Free energy of the spin-½ XY model on the edge-decorated triangular lattice with two types of bond at T = 3

The infinite edge-decorated triangular lattice has sites A, B, C and D in each cell (x,y). With a bare letter meaning cell 0, the bonds of type 1 are the translates of A–B, A–B(−1,0), B–C and B–C(1,−1); those of type 2 are the translates of B–D and B–D(0,−1). Each site has Pauli matrices X, Y, Z, and H is the sum of XᵢXⱼ + YᵢYⱼ over bonds of type 1 and −(1/2) XᵢXⱼ − (1/2) YᵢYⱼ over bonds of type 2. Bound f = −T ln tr e^(−H/T) per site.

Bounds are rounded outwards (lower ones down, upper ones up). Gaps and their scale Δ come from the printed numbers, and Δ is rounded up.

Cover the lattice with copies of a tile of N sites. The product of their Gibbs states gives Nf ≤ −T ln tr e^(−H_tile/T) + ⟨cut bonds⟩ (Gibbs–Bogoliubov). For a lower bound, put bonds related by H's symmetries in one class, and divide each coupling in the tile by the share of its class that the tiles keep. H is then the mean of that tiling's symmetric images, and as f is concave in H, Nf is at least the scaled tile's free energy.

The tile 1 = A, 2 = B, 3 = C, 4 = D has these levels, with Sᶻ = ΣZᵢ/2.
Sᶻ = 0: on ↑↑↓↓, ↑↓↑↓, ↑↓↓↑, ↓↑↑↓, ↓↑↓↑, ↓↓↑↑, [0, 2, −1, 0, 0, 0; 2, 0, 0, 2, 0, 0; −1, 0, 0, 0, 2, 0; 0, 2, 0, 0, 0, −1; 0, 0, 2, 0, 0, 2; 0, 0, 0, −1, 2, 0] gives (−1 − √33)/2, (1 − √33)/2, −1, 1, (−1 + √33)/2, (1 + √33)/2
Sᶻ = ±1: on ↑↑↑↓, ↑↑↓↑, ↑↓↑↑, ↓↑↑↑, [0, 0, −1, 0; 0, 0, 2, 0; −1, 2, 0, 2; 0, 0, 2, 0] gives −3, 0 (×2), 3
Sᶻ = ±2: 0
The trace is e^(1.12) + 2e^(1) + e^(0.79) + e^(1/3) + 6 + … ≈ 20.345, and the cut bonds average zero, so f ≤ −2.2596. Scaling 1–2, 2–3, 2–4 by 2 makes the trace e^(2.25) + 2e^(2) + e^(1.58) + e^(2/3) + 6 + … ≈ 38.154, so f ≥ −2.7313.

These are the bounds from the tiles found to keep the most squared coupling, with times that leave out that search.
N | bonds kept | f ≥ | f ≤ | time
4 | 3 of 6 | −2.7313 | −2.2596 | 0.01 s
8 | 7 of 12 | −2.6208 | −2.2963 | 0.03 s
12 | 12 of 18 | −2.5758 | −2.3144 | 2 s

Now order the sites by y, then x, then letter. Give each a shield, a few earlier sites, and let h be its bonds to earlier sites. By strong subadditivity, f is at least the mean over sites of ⟨h⟩ − T[S(site and shield) − S(shield)]. Each term alone is at least −T ln λmax(R), where R is e^(−h/T) traced over the site.
A has the earlier neighbour B(−1,0), and R = 2.231. Its shield then grows by C(1,−1), D(0,−1), C(2,−1), D(−1,0).
B has the earlier neighbours A, C(1,−1), D(0,−1), and R has eigenvalues 2.056 (×2), 2.357 (×2), 2.543 (×2), 3.216 (×2). Its shield then grows by C(2,−1), D(−1,0).
C has the earlier neighbour B, and R = 2.231. Its shield then grows by D(−1,0), C(−1,0), D(−2,0), C(2,−1).
D has the earlier neighbour B, and R = 2.056. Its shield then grows by C, C(2,−1), D(−1,0), D(1,−1).
So −(3/4) ln(2.231 × 3.216 × 2.231 × 2.056) gives f ≥ −2.63. The Markov entropy decomposition instead minimizes that mean over density matrices that agree wherever their images under H's symmetries overlap, with shields grown to k sites. Its gap to the best tiling's f ≤ −2.3144 is given relative to Δ = 0.365, the most that the best lower bound lets f lie below −T ln 2.
k | unknown averages | f ≥ | gap/Δ | time
1 | 16 | −2.5299 | 59% | 0.2 s
2 | 20 | −2.4615 | 40% | 0.1 s
3 | 59 | −2.4545 | 38% | 0.2 s
4 | 236 | −2.4475 | 36% | 0.3 s
5 | 946 | −2.4437 | 35% | 4 s

These are some uncertified averages in the density matrices that attain those bounds, with a dash where none of them holds the sites.
average | k = 1 | k = 2 | k = 5
⟨XX⟩ on A, B | −0.364 | −0.336 | −0.315
⟨XX⟩ on B, D | 0.270 | 0.178 | 0.157
⟨XX⟩ on A, C(1,−1) | 0.555 | 0.220 | 0.102
⟨XX⟩ on B(−1,0), C(1,−1) | – | −0.463 | −0.052
⟨XX⟩ on A, D(0,−1) | −0.472 | −0.104 | −0.056
⟨XX⟩ on B, D(−1,0) | – | 0.233 | 0.049

With translations as the only lattice symmetry, k = 4 gives −2.4503. For comparison, the high-temperature series −T ln 2 − (9/8)T⁻¹ + (65/64)T⁻³ is no bound. It is set beside the bounds on f here.
T | k = 4 ≥ | tiles ≤ | series
12 | −8.412 | −8.379 | −8.411
6 | −4.346 | −4.281 | −4.342
3 | −2.448 | −2.314 | −2.417
3/2 | −1.724 | −1.450 | −1.489
3/4 | −1.565 | −1.131 | 0.388